Moment hierarchy for the spin-5/2 Heisenberg model on a six-coordinated tetragonal net, J = (1, 1, 1)

Spins 5/2 sit on an infinite six-coordinated tetragonal net. Its 3D cell has eight sites (A1 to A8), and A2(0,1,0) is A2 shifted by (0,1,0) cells. Each cell's 24 bonds form three symmetry classes:
class 1, J₁ = 1: A1–A2, A1–A2(0,1,0), A3–A5, A3–A5(1,0,0), A4–A6, A4–A6(0,−1,0), A7–A8, A7–A8(1,0,0) (making chains)
class 2, J₂ = 1: A1–A5, A1–A5(1,1,0), A2–A7, A2–A7(1,−1,0), A3–A6, A3–A6(1,−1,0), A4–A8(1,0,1), A4–A8(0,−1,1) (making chains)
class 3, J₃ = 1: A1–A3, A1–A7, A2–A5(1,0,0), A2–A8(1,−1,0), A3–A4, A4–A7(0,0,1), A5–A6(0,−1,0), A6–A8(0,0,1) (making chains)
H = Σ J Sᵢ·Sⱼ counts each bond once, with ħ = 1. Bound the ground-state energy per site, e.

Bounds and proved ranges are rounded outwards (lower ends down, upper ends up), and a tiny safety margin can shift even round values. Gaps and percentages come from the printed numbers.

Let c₁, c₂, c₃ be the means of ⟨S·S⟩ over each class. Then e = c₁ + c₂ + c₃. Adding angular momenta shows c₁ + c₂ + c₃ ≥ −51/4 on a triangle (A1, A3, A5). Multiplying by 1 gives e ≥ −12.7500.

Any state bounds e from above. These repeat a unit along the given cell vectors, perhaps with commuting or disjoint gates on top, so that interval arithmetic can evaluate them on the infinite lattice.
optimized unit | repeated by | e ≤
24 unentangled spins | (1,1,0) (1,−2,0) (0,0,1) | −9.375 + 10⁻⁶
24 spins with 72 commuting gates exp(−iθSᶻSᶻ), one a bond, in local axes | (1,1,0) (1,−2,0) (0,0,1) | −10.0328
three 6-site, one 5-site and one 1-site cluster | (1,1,0) (1,−2,0) (0,0,1) | −9.6889
three 6-site, one 4-site and one 2-site cluster joined by twelve 2-site gates | (1,0,0) (0,1,0) (0,0,3) | −9.8345

The matrix ⟨P†Q⟩ over any list of operators is positive semidefinite in every state. A ground state averaged over symmetries keeps its energy, so entries can be equated under translations and 8 point operations, and many vanish or coincide by spin symmetries and time reversal. Optimizing over the remaining entries, or moments, is a semidefinite program, whose dual certificate is verified in interval arithmetic. The list is centred on A1, with 1 included, and reach is the sum of an operator's sites' distances from the centre, in bonds. For example, with A1, A2, A5 as sites 0 to 2, the matrix's real part, summed over components, includes
P \ Q | S₀ | S₁ | S₂ | iS₀×S₁ | iS₀×S₂
S₀ | 35/4 | c₁ | c₂ | −c₁ | −c₂
S₁ | c₁ | 35/4 | ⟨S₁·S₂⟩ | c₁ | 0
S₂ | c₂ | ⟨S₁·S₂⟩ | 35/4 | 0 | c₂
iS₀×S₁ | −c₁ | c₁ | 0 | 1225/16 − c₁ − ⟨(S₀·S₁)²⟩ | (35/4)⟨S₁·S₂⟩ − Re⟨(S₀·S₁)(S₀·S₂)⟩
iS₀×S₂ | −c₂ | 0 | c₂ | (35/4)⟨S₁·S₂⟩ − Re⟨(S₀·S₁)(S₀·S₂)⟩ | 1225/16 − c₂ − ⟨(S₀·S₂)²⟩

rung | operators added (how many) | moments | e ≥ | relative gap to −10.0328 | uncertified c₁, c₂, c₃ | seconds
1 | Sᵢ to reach 1 (7) | 15 | −13.1251 | 31% | −4.38, −4.38, −4.38 | <0.1
2 | Sᵢ to reach 2 (29) | 102 | −13.1251 | 31% | −4.37, −4.38, −4.38 | <0.1
3 | Sᵢ·Sⱼ on bonds to reach 2 (9) | 135 | −13.1251 | 31% | −4.37, −4.38, −4.38 | <0.1
4 | Sᵢ×Sⱼ on bonds to reach 2 (9) | 165 | −11.1903 | 12% | −3.72, −3.74, −3.73 | <0.1
5 | rank-2 SᵢSⱼ on bonds to reach 2 (9) | 165 | −11.1903 | 12% | −3.72, −3.74, −3.73 | <0.1
6 | products of spins two steps apart to reach 2 (102) | 1371 | −11.1030 | 11% | −3.72, −3.67, −3.71 | 1
7 | Sᵢ to reach 3 (89); three-spin products to reach 2 (60) | 4261 | −10.9034 | 8.7% | −3.63, −3.59, −3.69 | 23
Rank 2 is the symmetric traceless part of the tensor product, and pairs two steps apart get all three products. Three-spin products live on connected triples, as Sᵢ(Sⱼ·Sₖ) and Sᵢ·(Sⱼ×Sₖ). The levels of a triangle require c₁ + c₂ + c₃ ≥ −12.75, but rungs 1, 2 and 3 have −13.14, −13.13 and −13.13. Rung 4 has −11.19. Here and below, a list inherits the bound of any list that it contains, where that is higher than its own solve gave.

Starting from rung 6's −11.1030, each group of operators is either dropped or extended by one shell, and the extensions' gains were used to choose rung 7:
operators | e ≥ if dropped | next reach (how many) | moments | e ≥ if extended
Sᵢ | −12.8171 | 3 (89) | 1581 | −10.9552
Sᵢ·Sⱼ on bonds | −11.3409 | 3 (33) | 1973 | −11.1030
Sᵢ×Sⱼ on bonds | −11.3490 | 3 (33) | 2552 | −11.0072
rank-2 SᵢSⱼ on bonds | −11.1030 | 3 (33) | 3108 | −11.1030
products of spins two steps apart | −11.1903 | not run | – | –
three-spin products | absent | 2 (60) | 1654 | −10.9427
Dropping Sᵢ costs most, 1.7141 or 160% of that rung's gap. Of the extensions that were run, that of three-spin products gains most, 0.1603 or 15% of that rung's gap.

Rung 7 raises the −12.7500 worked out above to −10.9034, with a separate certificate that isn't printed. So −10.9034 ≤ e ≤ −10.0328, which is 0.6578 to 1.5284 below the unentangled state's −9.375. Minimizing and maximizing a mean under rung 6 and e ≤ −10.0328 bounds it too.
symmetry-averaged mean | rung 7, uncertified | best trial state | proved range
c₁ | −3.629 | −3.344 | −6.593 to 0.835
c₂ | −3.589 | −3.344 | −6.599 to 0.882
c₃ | −3.686 | −3.344 | −6.594 to 0.799
S·S on A1–A5(1,0,0) (2 steps) | 2.090 | not run | ≥ −5.530
S·S on A1–A8(1,0,0) (2 steps) | 2.358 | not run | ≥ −5.290
S·S on A1–A5(0,1,0) (3 steps) | −1.819 | not run | −7.865 to 6.171
S·S on A1–A1(1,0,0) (3 steps) | 0.082 | not run | not run
S·S on A1–A5(2,0,0) (4 steps) | 2.106 | not run | not run

At other values of J₃, rung 6 and a state with commuting gates, its repeating unit and angles chosen afresh for each row, give these bounds, beside the rung's uncertified means:
J₃ | e ≥ | e ≤ | relative gap | c₁ | c₂ | c₃ | S·S on A1–A5(1,0,0)
0.25 | −11.9347 | −11.6441 | 2.5% | −6.68 | −6.68 | 5.73 | −5.66
0.5 | −10.5933 | −10.1628 | 4.2% | −6.33 | −6.33 | 4.13 | −4.38
0.75 | −10.4267 | −9.4232 | 11% | −4.61 | −4.64 | −1.57 | 1.33
1.25 | −12.2113 | −11.0556 | 10% | −3.01 | −2.92 | −5.03 | 2.44
1.5 | −13.5674 | −12.2590 | 11% | −2.52 | −2.42 | −5.75 | 2.08
2 | −16.6395 | −15.1786 | 9.6% | −1.92 | −1.83 | −6.44 | 1.49